How much frustration a ferromagnet on the frustrated bilayer anisotropic triangular lattice survives, J = (J₁, −0.5, −0.25, −1, −0.25)

Spins 1/2 sit on the infinite frustrated bilayer anisotropic triangular lattice. Its 2D cell has two sites (A1, A2), and A1(0,1) is A1 shifted by (0,1) cells. Each cell's 13 bonds form five symmetry classes:
class 1, J₁ > 0: A1–A1(0,1), A1–A1(1,−1), A2–A2(0,1), A2–A2(1,−1) (in a layer, making separate nets)
class 2, J₂ = −0.5: A1–A1(1,0), A2–A2(1,0) (in a layer, making chains)
class 3, J₃ = −0.25: A1–A2 (rungs, making dimers)
class 4, J₄ = −1: A1–A2(0,1), A1–A2(0,−1), A1–A2(1,−1), A1–A2(−1,1) (diagonals between the layers, making separate nets)
class 5, J₅ = −0.25: A1–A2(1,0), A1–A2(−1,0) (diagonals between the layers, making chains)
H = Σ J Sᵢ·Sⱼ counts each bond once, with ħ = 1. Bound J₁*, the largest J₁ at which the fully polarized state is a ground state.

Bounds are rounded outwards (lower ones down, upper ones up). Gaps and percentages come from the printed bounds.

Let p₁, p₂, p₃, p₄, p₅ average the singlet projector Π = 1/4 − S·S by class. A cell's energy exceeds the polarized state's by −4J₁p₁ + p₂ + 0.25 p₃ + 4p₄ + 0.5 p₅. Three spins obey aΠ₁₂ + bΠ₂₃ ≥ Π₁₃/(1/a + 1/b) for a, b > 0, like conductances in series. The path A1–A2(1,0)–A1(0,1) spans a class-1 bond. Sharing each ferromagnetic coupling among that path's symmetry copies gives 1 to its one class-4 bond and 1/8 to its one class-5 bond. So J₁* ≥ 1/(1 + 8) = 1/9.

To test a magnon, tilt the spins by small angles proportional to u = 1, −1 on A1, A2, changing sign with each step along the second axis. A bond's Π is then proportional to (Δu)², and by class Σ(Δu)² is 4 × 2² = 16, 0, 4, 0 and 2 × 2² = 8. So J₁* ≤ (0.25 × 4 + 0.25 × 8)/16 = 3/16 = 0.1875.

Each of these optimized states lies below the polarized one for J₁ over its entry, by interval arithmetic.
state | J₁* ≤
four unentangled spins, repeated by (1,0) (1,−2), with p₁ = 0.50 | 0.188
one 16-site cluster, repeated by (3,−2) (1,2), with p₁ = 0.51 | 0.184
one 12-site cluster joined by three 4-site gates, repeated by (2,−2) (1,2), with p₁ = 0.51 | 0.184
A search for compact bound states of two, three or four magnons found none that beats one magnon.

Spread the coefficients of −4J₁p₁ + p₂ + 0.25 p₃ + 4p₄ + 0.5 p₅ over a cluster to make an operator W, perhaps with added terms whose weights cancel over equivalent places. If W ≥ 0, then summing its symmetry copies shows that no state lies below the polarized one, so J₁* ≥ J₁. Here are six of 50 clusters tried with tuned weights, each the best trade-off of bound and simplicity in its size range, except one, picked as a weaker contrast:
I, a tetrahedron with two of its 20 neighbours: A1, A2, A2(0,1), A1(−1,1), A1(−1,0), A2(1,0)
II, a 6-site simplex with two of its 18 neighbours: A1, A2, A1(1,0), A1(0,1), A2(1,0), A2(0,1), A1(1,1), A1(−1,1)
III, a 6-site simplex with five of its 18 neighbours: A1, A2, A1(1,0), A1(0,1), A2(1,0), A2(0,1), A1(1,−1), A1(1,1), A1(−1,1), A2(1,1), A2(−1,1)
IV, a 5-site simplex with seven of its 19 neighbours: A1, A2, A1(0,1), A2(1,0), A2(0,1), A1(1,0), A2(−1,1), A1(−1,1), A2(1,1), A1(1,1), A2(−1,2), A1(−1,2)
V, a tetrahedron with eight of its 16 neighbours: A1, A2, A1(1,0), A2(1,0), A1(0,1), A2(0,1), A1(1,−1), A2(1,−1), A1(−1,0), A2(−1,0), A1(2,0), A2(2,0)
VI, a class-3 bond with its twelve neighbours: A1, A2, A1(1,0), A1(−1,0), A2(1,0), A2(−1,0), A1(0,1), A1(0,−1), A2(0,1), A2(0,−1), A1(1,−1), A1(−1,1), A2(1,−1), A2(−1,1)
The table has the best J₁ at which a search by Newton's method certified each, to 0.001, with the number of free weights in brackets.
cluster | sites | equal weights | tuned weights | added pair terms | added four-site terms | gap relative to 0.184 | seconds
I | 6 | 0.173 | 0.174 (2) | none free | none free | 5.4% | 0.3
II | 8 | 0.173 | 0.177 (8) | none free | 0.177 (40) | 3.8% | 1
III | 11 | 0.170 | 0.178 (15) | 0.178 (18) | not run | 3.3% | 5
IV | 12 | 0.176 | 0.178 (19) | 0.178 (23) | not run | 3.3% | 9
V | 12 | 0.131 | 0.176 (4) | none free | not run | 4.3% | 2
VI | 14 | 0.176 | 0.179 (6) | none free | not run | 2.7% | 5

At J₁ = 0.17, number the sites of I from 1 to 6 and share out these weights evenly:
Π, class 1, total −0.68: −0.4 over 1–4, 2–3; −0.28 over 3–6, 4–5
Π, class 2, total 1: 1 over 1–5, 2–6
Π, class 3, total 0.25: 0.25 over 1–2
Π, class 4, total 4: 4 over 1–3, 2–4
Π, class 5, total 0.5: 0.2 over 1–6, 2–5; 0.3 over 3–4
Interval Cholesky factorization proves W ≥ 0.0079 outside the polarized multiplet, where it vanishes, so J₁* ≥ 0.17. The table's 0.174 comes from a separate certificate at that J₁, with the weights tuned to seven decimals.

The best lower bound is the table's entry for VI with tuned weights, whose certificate isn't printed. So 0.179 ≤ J₁* ≤ 0.184. Cluster VI closes 93% of the distance from 1/9 to 0.184.